Weighted cluster bounds for the t–J–V model on a chain with four-rings and six sites per cell at n = 1/4

Spin-½ electrons move on an infinite one-dimensional lattice with sites A, B, C, D, E and F in each cell, and the operators c are projected so that no site is doubly occupied. Each cell's bonds, with the far end's cell offset in brackets, are of four types:
  α: A–B, C–D
  β: A–D
  γ: A–F, D–E, A–E(1), F–D(1)
  δ: B–C
Coordination numbers are 4 for A and D, and 2 for B, C, E and F.

  H = Σ_bonds [−t T_ij + V n_i n_j + J(S_i·S_j − (1/4) n_i n_j)],

with T_ij = Σ_σ (c†_iσ c_jσ + h.c.), n_i = n_i↑ + n_i↓ and S_i the spin at i. Here t = 1, V = 1 and J = 1. There are n = 1/4 electrons per site, or 3/2 per cell, and e is the ground-state energy per site. How well do clusters of 2 to 10 sites bound e from below?

Bounds are rounded outwards (lower ones down, upper ones up), and levels are rounded down unless marked “about”. Unless stated otherwise, gaps and percentages come from the printed numbers.

Single bonds. Sharing each site's terms equally among its bonds writes H − μ Σ n_i, with μ = −2.8, as a sum of two-site operators h.
  α, 2 per cell (1 = A, 2 = B): h = −T_12 + S_1·S_2 + 0.75 n_1 n_2 + 0.7 n_1 + 1.4 n_2. With N = 0 to 2 electrons the lowest levels are 0, 1.05 − 0.05√449 ≥ −0.0095 and 2.1.
  β, 1 per cell (1 = A, 2 = D): h = −T_12 + S_1·S_2 + 0.75 n_1 n_2 + 0.7(n_1 + n_2). The levels are 0, −0.3 and 1.4.
  γ, 4 per cell (1 = A, 2 = F): the same h as α.
  δ, 1 per cell (1 = B, 2 = C): h = −T_12 + S_1·S_2 + 0.75 n_1 n_2 + 1.4(n_1 + n_2). The levels are 0, 0.4 and 2.8.
A cell has ⟨Σ n_i⟩ = 1.5, so e ≥ [2 × (−0.0095) − 0.3 + 4 × (−0.0095) + 0 − 2.8 × 1.5]/6 = −0.7595.

Upper bounds come from trial states. Uncorrelated sites, filled at random, have energy 0.0625. A Fermi sea with one fixed spin direction on each site (a net spin of 0.12 per site) gives e ≤ −0.5028. Matrix-product states of bond dimension 16, 40 and 100 give e ≤ −0.5617, −0.5636 and −0.5640. A gap is the distance from a lower bound to −0.5640, relative to the energy 0.0625 + 0.5640 = 0.6265 gained over the uncorrelated sites.

Anderson's clusters. Averaging a ground state over the lattice's symmetries keeps its energy and gives equivalent terms equal means. The equivalent sites are A ~ D, B ~ C and E ~ F. So if a cluster operator h has the same total coefficient, for each type of term, as one cell of H − μ Σ n_i, then 6e − 1.5μ = ⟨h⟩, which is at least the lowest level λ of h over all sectors of particle number and Sᶻ. Each bound has its own best μ, and a cluster's means refer to a mixture of the lowest states of h with the right density. Several clusters (I, II, …) may share h, and then their λ add. In equal sharing, each of them counts once for every symmetric copy that it has per cell. The table gives the lower bound on e when each total is shared equally, and when the shares are optimized. Sites are named by position, so B1 is site B of cell 1.
row | sites | shape | bonds | largest sector | equal weights | optimized | gap | seconds
(a) | A0 B0 C0; A0 D0 E0 | path; path | 1α 1δ; 1β 1γ | 6 | −0.8443 | −0.7238 | 26% | <0.1
(b) | A0 B0 C0 D0; A0 F0 D1 E1 | 4-ring; 4-ring | 2α 1β 1δ; 4γ | 12 | −0.6770 | −0.6768 | 18% | <0.1
(c) | A0 B0 C0 D0 E0 | 4-ring, one dangling site | 2α 1β 1γ 1δ | 30 | −0.7403 | −0.6687 | 17% | <0.1
(d) | A0 B0 C0 D0 F0 E1 | 4-ring, two dangling sites | 2α 1β 2γ 1δ | 90 | −0.6634 | −0.6298 | 11% | <0.1
(e) | A0 B0 C0 D0 F0 D1 E1 | two 4-rings | 2α 1β 4γ 1δ | 210 | −0.6271 | −0.6151 | 8.2% | 0.2
(f) | A0 B0 C0 D0 F0 C1 D1 E1 | two 4-rings, one dangling site | 3α 1β 4γ 1δ | 560 | −0.6372 | −0.6128 | 7.8% | 0.6
(g) | A0 B0 C0 D0 F0 B1 C1 D1 E1 | two 4-rings, two dangling sites | 3α 1β 4γ 2δ | 1680 | −0.6219 | −0.6050 | 6.5% | 1
(h) | A0 F0 A1 B1 C1 D1 E1 F1 E2 | two 4-rings, two dangling sites | 2α 1β 6γ 1δ | 1680 | −0.6152 | −0.5962 | 5.1% | 1
(i) | A0 B0 C0 D0 F0 A1 B1 C1 D1 E1 | three 4-rings | 4α 2β 4γ 2δ | 4200 | −0.6096 | −0.5870 | 3.7% | 3
With equal weights (c) and (f) each lose to some smaller cluster. Optimized, (g) with 9 sites beats every equal-weight row.

Number the sites as listed, from 1. Row (a) has bonds α 12, δ 23 in I and β 12, γ 23 in II. Its optimized weights, at μ = −2.63, round to
  h on I = −2 T_12 − T_23 + 2 S_1·S_2 + S_2·S_3 + 1.5 n_1 n_2 + 0.75 n_2 n_3 + 1.22 n_1 + 4.26 n_2 + n_3.
  h on II = −T_12 − 4 T_23 + S_1·S_2 + 4 S_2·S_3 + 0.75 n_1 n_2 + 3 n_2 n_3 + 0.61 n_1 + 3.43 n_2 + 5.26 n_3.
With 0, 1, 2, … electrons the lowest levels are about 0.000, −0.004, 1.05, 7.11 on I; 0.00, −0.395, 0.80, 10.00 on II. The proved minima give e ≥ [−0.0040 − 0.3948 − 2.63 × 1.5]/6 ≥ −0.7240. A separate certificate, not shown, has less rounded coefficients, and its own minima over all particle numbers give −0.7238.

Row (c) has bonds α 12 34, β 14, γ 45, δ 23. Its optimized weights, at μ = −1.8, round to
  h = −0.39 T_12 − 1.61 T_34 − T_14 − 4 T_45 − T_23 + 0.43 S_1·S_2 + 1.57 S_3·S_4 + S_1·S_4 + 4 S_4·S_5 + S_2·S_3 + 1.5 n_1 n_2 + 0.75 n_1 n_4 + 3 n_4 n_5 + 0.75 n_2 n_3 − 0.04 n_1 + 3.64 n_4 + 0.85 n_2 + 2.75 n_3 + 3.6 n_5.
The levels are about 0.00, −1.314, −1.307, 0.78, 4.18, 12.81. The proved minimum gives e ≥ [−1.3137 − 1.8 × 1.5]/6 ≥ −0.6690. A separate certificate with less rounded coefficients gives −0.6687.

Row (d) has bonds α 12 34, β 14, γ 15 16, δ 23. Its optimized weights, at μ = −1.62, round to
  h = −2.06 T_12 + 0.06 T_34 − T_14 − 4(T_15 + T_16)/2 − T_23 + 1.6 S_1·S_2 + 0.4 S_3·S_4 + S_1·S_4 + 4(S_1·S_5 + S_1·S_6)/2 + S_2·S_3 − 0.05 n_1 n_2 + 1.55 n_3 n_4 + 0.75 n_1 n_4 + 3(n_1 n_5 + n_1 n_6)/2 + 0.75 n_2 n_3 + 3.24 n_1 + 2.83 n_2 + 0.41 n_3 + 3.24(n_5 + n_6)/2.
The levels are about 0.00, −1.347, −1.350, −0.04, 1.92, 5.51, 12.52. The proved minimum gives e ≥ [−1.3500 − 1.62 × 1.5]/6 = −0.6300. A separate certificate with less rounded coefficients gives −0.6298.

Row (h) has bonds α 34 56, β 36, γ 12 17 26 38 39 67, δ 45. In its certificate, at μ = −1.17, h is the sum over rows of the coefficient times the average of the operators.
operators | equal share | mean at equal shares (uncertified) | optimized coefficient, rounded
T_ij on α bonds, total −2:
  T_34 | 1/2 | 0.55 | −0.52
  T_56 | 1/2 | 0.50 | −1.48
T_ij on γ bonds, total −4:
  T_12, T_17 | 1/3 | 0.44 | −1.02
  T_26, T_67 | 1/3 | 0.46 | −1.96
  T_38, T_39 | 1/3 | 0.37 | −1.02
S_i·S_j on α bonds, total 2:
  S_3·S_4 | 1/2 | −0.03 | 0.46
  S_5·S_6 | 1/2 | −0.03 | 1.54
n_i n_j on α bonds, total 1.5:
  n_3 n_4 | 1/2 | 0.04 | 1
  n_5 n_6 | 1/2 | 0.04 | 0.5
S_i·S_j on γ bonds, total 4:
  S_1·S_2, S_1·S_7 | 1/3 | −0.01 | 1.99
  S_2·S_6, S_6·S_7 | 1/3 | −0.03 | 0.84
  S_3·S_8, S_3·S_9 | 1/3 | −0.01 | 1.17
n_i n_j on γ bonds, total 3:
  n_1 n_2, n_1 n_7 | 1/3 | 0.01 | 0.89
  n_2 n_6, n_6 n_7 | 1/3 | 0.05 | 1.28
  n_3 n_8, n_3 n_9 | 1/3 | 0.01 | 0.83
n_i on A and D, total 2.34:
  n_1 | 1/3 | 0.23 | 0.17
  n_3 | 1/3 | 0.41 | 0.61
  n_6 | 1/3 | 0.38 | 1.56
n_i on B and C, total 2.34:
  n_4 | 1/2 | 0.25 | 0.64
  n_5 | 1/2 | 0.24 | 1.7
n_i on E and F, total 2.34:
  n_2, n_7 | 1/2 | 0.24 | 2.06
  n_8, n_9 | 1/2 | 0.10 | 0.28
The terms that leave no choice add −T_36 − T_45 + S_3·S_6 + 0.75 n_3 n_6 + S_4·S_5 + 0.75 n_4 n_5.
The levels are about 0.00, −1.29, −1.821, −1.825, −1.59, −1.06, 0.38, 2.22, 5.02, 9.63. The proved minimum gives e ≥ [−1.8253 − 1.17 × 1.5]/6 ≥ −0.5968. A separate certificate with less rounded coefficients gives −0.5962. Equal weights let ⟨n_3⟩ exceed ⟨n_1⟩ by 0.18, and the optimum brings both to about 0.35.

Reweighting (h) gains 0.0190, or 37% of its gap at equal weights. By the unrounded bounds of separate runs, reweighting only n_i gives 75% of that gain, only n_i n_j gives 43%, only S_i·S_j gives 30% and only T_ij gives 10%. Reweighting all but n_i gives 68%, all but n_i n_j gives over 99%, all but S_i·S_j gives over 99% and all but T_ij gives 96%.

The gap 0.0322 of (h) splits among the terms of H by the difference of their uncertified means:
term | coefficient per site | mean in the bound | in the best trial state | part of the gap
T_ij on α bonds | −1/3 | 0.4848 | 0.4674 | 0.006
T_ij on β bonds | −1/6 | 0.4944 | 0.4564 | 0.006
T_ij on γ bonds | −2/3 | 0.4321 | 0.4135 | 0.012
T_ij on δ bonds | −1/6 | 0.3979 | 0.3848 | 0.002
S_i·S_j on α bonds | 1/3 | −0.0214 | −0.0189 | 0.001
S_i·S_j on β bonds | 1/6 | −0.0551 | −0.0432 | 0.002
n_i n_j on γ bonds | 0.5 | 0.0227 | 0.0280 | 0.003
Five smaller terms, not listed, make up −0.00009.

Result: −0.5870 ≤ e ≤ −0.5640, a gap of 3.7%. The lower bound comes from row (i), by a separate certificate that is not shown. The best mean-field energy found, −0.5028, is too high by 0.0612 to 0.0842.